The best shape of cluster for the ionic t–V model on a chain with four-rings and four sites per cell at n = 3/8

Spinless fermions move on an infinite one-dimensional lattice with sites A, B, C and D in each cell. Each cell's bonds, with the far end's cell offset in brackets, are of three types:
  α: A–D
  β: B–D, C–D
  γ: A–D(1), D–A(1)
Coordination numbers are 3 for A, 1 for B and C, and 5 for D.

  H = Σ_bonds [−t T_ij + V n_i n_j] + Σ_sites ε n_i,

with T_ij = c†_i c_j + h.c. and n_i = c†_i c_i. Here t = 1 and V = 2; ε = −2 on A, B and C; ε = 2 on D. There are n = 3/8 fermions per site, or 3/2 per cell, and e is the ground-state energy per site.

Which of these clusters of seven sites gives the highest lower bound on e? Sites are named by position, so B1 is site B of cell 1.
  (a) A0 D0 A1 D2 A3 B4 D4
  (b) A0 A1 B1 D1 A2 D3 A4
  (c) A0 D0 B1 D1 A2 B3 D3
  (d) B0 D0 A1 A2 B2 D2 D3
  (e) A0 A1 B1 C1 D1 A2 D3
  (f) A0 A1 B1 D1 A2 D2 A3
  (g) A0 B0 C0 D0 A1 B1 D1
  (h) A0 B0 D0 A1 D1 A2 D2
  (i) A0 D0 A1 B1 D1 A2 D2

Bounds are rounded outwards (lower ones down, upper ones up), and a tiny safety margin can shift even round values. Gaps come from the printed numbers.

Averaging a ground state over the lattice's symmetries keeps its energy and gives equivalent terms equal means. The equivalent sites are B ~ C. So if a cluster operator h has the same total coefficient, for each type of term, as one cell of H − μ Σ n_i, then 4e − 1.5μ = ⟨h⟩, which is at least the lowest level λ of h over all sectors of particle number. Each bound has its own best μ, and a cluster's means refer to a mixture of the lowest states of h with the right density. A cell has one α bond, two β bonds and two γ bonds, so with the sites numbered as listed, equal weights are:
cluster | bonds | shape | weight of a bond (α, β, γ) | of a site (A, B, D)
(a) | α 12, β 67, γ 23 34 45 57 | path | 1, 2, 1/2 | 1/3, 2, 1/3
(b) | α 24, β 34, γ 14 45 56 67 | tree | 1, 2, 1/2 | 1/4, 2, 1/2
(c) | α 12, β 34 67, γ 14 45 57 | tree | 1, 1, 2/3 | 1/2, 1, 1/3
(d) | α 46, β 12 56, γ 23 36 47 | tree | 1, 1, 2/3 | 1/2, 1, 1/3
(e) | α 25, β 35 45, γ 15 56 67 | tree | 1, 1, 2/3 | 1/3, 1, 1/2
(f) | α 24 56, β 34, γ 14 26 45 67 | 4-ring, three dangling sites | 1/2, 2, 1/2 | 1/4, 2, 1/2
(g) | α 14 57, β 24 34 67, γ 17 45 | 4-ring, three dangling sites | 1/2, 2/3, 1 | 1/2, 2/3, 1/2
(h) | α 13 45 67, β 23, γ 15 34 47 56 | two 4-rings, one dangling site | 1/3, 2, 1/2 | 1/3, 2, 1/3
(i) | α 12 35 67, β 45, γ 15 23 37 56 | two 4-rings, one dangling site | 1/3, 2, 1/2 | 1/3, 2, 1/3

Upper bounds come from trial states. Uncorrelated sites, filled at random so as to minimize just the on-site terms, have energy −0.75. A Hartree–Fock state in a doubled cell (densities that differ by up to 0.60 on equivalent sites) gives e ≤ −0.9269. Matrix-product states of bond dimension 16 and 40 give e ≤ −0.9307 and −0.9310. A gap is the distance from a lower bound to −0.9310, relative to the energy −0.75 + 0.9310 = 0.1810 gained over the uncorrelated sites.

Each bound is at its best μ. N lists the particle numbers in one optimal mixture, with uncertified probabilities.
cluster | equal weights | optimized weights | gap | N | seconds
(a) | −1.2813 | −1.1967 | 147% | 2 (0.74), 3 (0.26) | 0.2
(b) | −1.1763 | −1.0609 | 72% | 1 (0.653), 2 (0.299), 3 (0.032), 4 (0.014), others (0.002) | 0.2
(c) | −1.1647 | −1.1191 | 104% | 2 (0.71), 3 (0.29) | 0.2
(d) | −1.1729 | −1.0959 | 91% | 2 (0.85), 3 (0.15) | 0.1
(e) | −1.0029 | −0.9478 | 9.3% | 1 (0.53), 3 (0.35), 4 (0.05), 5 (0.07) | <0.1
(f) | −1.1429 | −1.0576 | 70% | 1 (0.556), 2 (0.436), 3 (0.008) | 0.2
(g) | −1.0342 | −1.0062 | 42% | 1 (0.007), 2 (0.588), 3 (0.287), 4 (0.118) | 0.1
(h) | −1.2071 | −1.0792 | 82% | 1 (0.22), 2 (0.75), 3 (0.03) | 0.1
(i) | −1.1683 | −1.0508 | 66% | 1 (0.48), 2 (0.52) | <0.1

Cluster (e) is best either way. More bonds do not settle it: (h) has 8, against 6 in (e). Reweighting helps (h) most, by 0.1279.

The weights of (a), at μ = −2.39, round to
  h = −T_12 − 2 T_67 − 0.29 T_23 − 0.43 T_34 − 0.66 T_45 − 0.62 T_57 + 2 n_1 n_2 + 4 n_6 n_7 + 0.91 n_2 n_3 + 0.48 n_3 n_4 + 0.51 n_4 n_5 + 2.1 n_5 n_7 + 0.49 n_1 − 0.1 n_5 + 0.78 n_6 + 1.22 n_2 + 0.59 n_4 + 2.58 n_7.
With 0, 1, 2, … fermions the lowest levels are about 0.00, −0.85, −1.202, −1.202, −0.69, 1.37, 5.99, 15.56. The proved minimum gives e ≥ [−1.2025 − 2.39 × 1.5]/4 ≥ −1.1969. A separate certificate, not shown, has less rounded coefficients, and its own minimum over all particle numbers gives −1.1967.

The weights of (g), at μ = −1.78, round to
  h = −0.91 T_14 − 0.09 T_57 − 1.98(T_24 + T_34)/2 − 0.02 T_67 − 0.13 T_17 − 1.87 T_45 + 1.42 n_1 n_4 + 0.58 n_5 n_7 + 4.05(n_2 n_4 + n_3 n_4)/2 − 0.05 n_6 n_7 + 2.57 n_1 n_7 + 1.43 n_4 n_5 − 0.15 n_1 − 0.07 n_5 − 0.45(n_2 + n_3)/2 + 0.01 n_6 + 3.82 n_4 − 0.04 n_7.
The levels are about 0.00, −1.357, −1.355, −1.354, −1.353, −1.324, 1.72, 13.12. The proved minimum gives e ≥ [−1.3567 − 1.78 × 1.5]/4 ≥ −1.0067. A separate certificate with less rounded coefficients gives −1.0062.

For (e), at μ = −1.76, h is the sum over rows of the coefficient times the average of the operators.
operators | equal share | mean at equal shares (uncertified) | optimized coefficient, rounded
T_ij on γ bonds, total −2:
  T_15 | 1/3 | 0.21 | −0.97
  T_56 | 1/3 | 0.19 | −1.01
  T_67 | 1/3 | 0.59 | −0.02
n_i n_j on γ bonds, total 4:
  n_1 n_5 | 1/3 | 0.01 | 1.54
  n_5 n_6 | 1/3 | 0.12 | 1.87
  n_6 n_7 | 1/3 | 0.0004 | 0.59
n_i on A, total −0.24:
  n_1 | 1/3 | 0.27 | −0.07
  n_2 | 1/3 | 0.35 | −0.09
  n_6 | 1/3 | 0.89 | −0.08
n_i on D, total 3.76:
  n_5 | 1/2 | 0.15 | 3.81
  n_7 | 1/2 | 0.10 | −0.05
The terms that leave no choice add −T_25 − 2(T_35 + T_45)/2 + 2 n_2 n_5 + 4(n_3 n_5 + n_4 n_5)/2 − 0.48(n_3 + n_4)/2.
The levels are about 0.00, −1.151, −1.145, −1.151, −1.150, −1.151, −0.60, 13.04. The proved minimum gives e ≥ [−1.1511 − 1.76 × 1.5]/4 ≥ −0.9478. Equal weights let ⟨n_6⟩ exceed ⟨n_1⟩ by 0.62, and the optimum brings both to about 0.26.

The gap 0.0168 of (e) splits among the terms of H by the difference of their uncertified means:
term | coefficient per site | mean in the bound | in the best trial state | part of the gap
T_ij on α bonds | −0.25 | 0.2678 | 0.2227 | 0.0113
T_ij on β bonds | −0.5 | 0.3008 | 0.3155 | −0.0074
T_ij on γ bonds | −0.5 | 0.2561 | 0.2087 | 0.0237
n_i n_j on α bonds | 0.5 | 0.0044 | 0.0087 | 0.0022
n_i n_j on β bonds | 1 | 0.02212 | 0.02205 | −0.0001
n_i n_j on γ bonds | 1 | 0.0055 | 0.0097 | 0.0042
n_i on A | −0.5 | 0.2624 | 0.2562 | 0.0031
n_i on B and C | −1 | 0.5599 | 0.5716 | −0.0117
n_i on D | 0.5 | 0.1179 | 0.1007 | −0.0086
These approximate parts add up to 0.0167.

Two shapes can share H, each adding its own λ. Pairing (e) with (a), (b), (c), (d), (f), (g), (h) or (i) gains nothing at this precision.

Result: −0.9478 ≤ e ≤ −0.9310, a gap of 9.3%. The lower bound comes from cluster (e), as worked above. The best mean-field energy found, −0.9269, is too high by 0.0041 to 0.0209.

With V set to zero, the optimized bounds become (a) −1.2295, (b) −1.0792, (c) −1.1827, (d) −1.1435, (e) −1.0001, (f) −1.0792, (g) −1.0729, (h) −1.1212 and (i) −1.0785, so the lead is unchanged.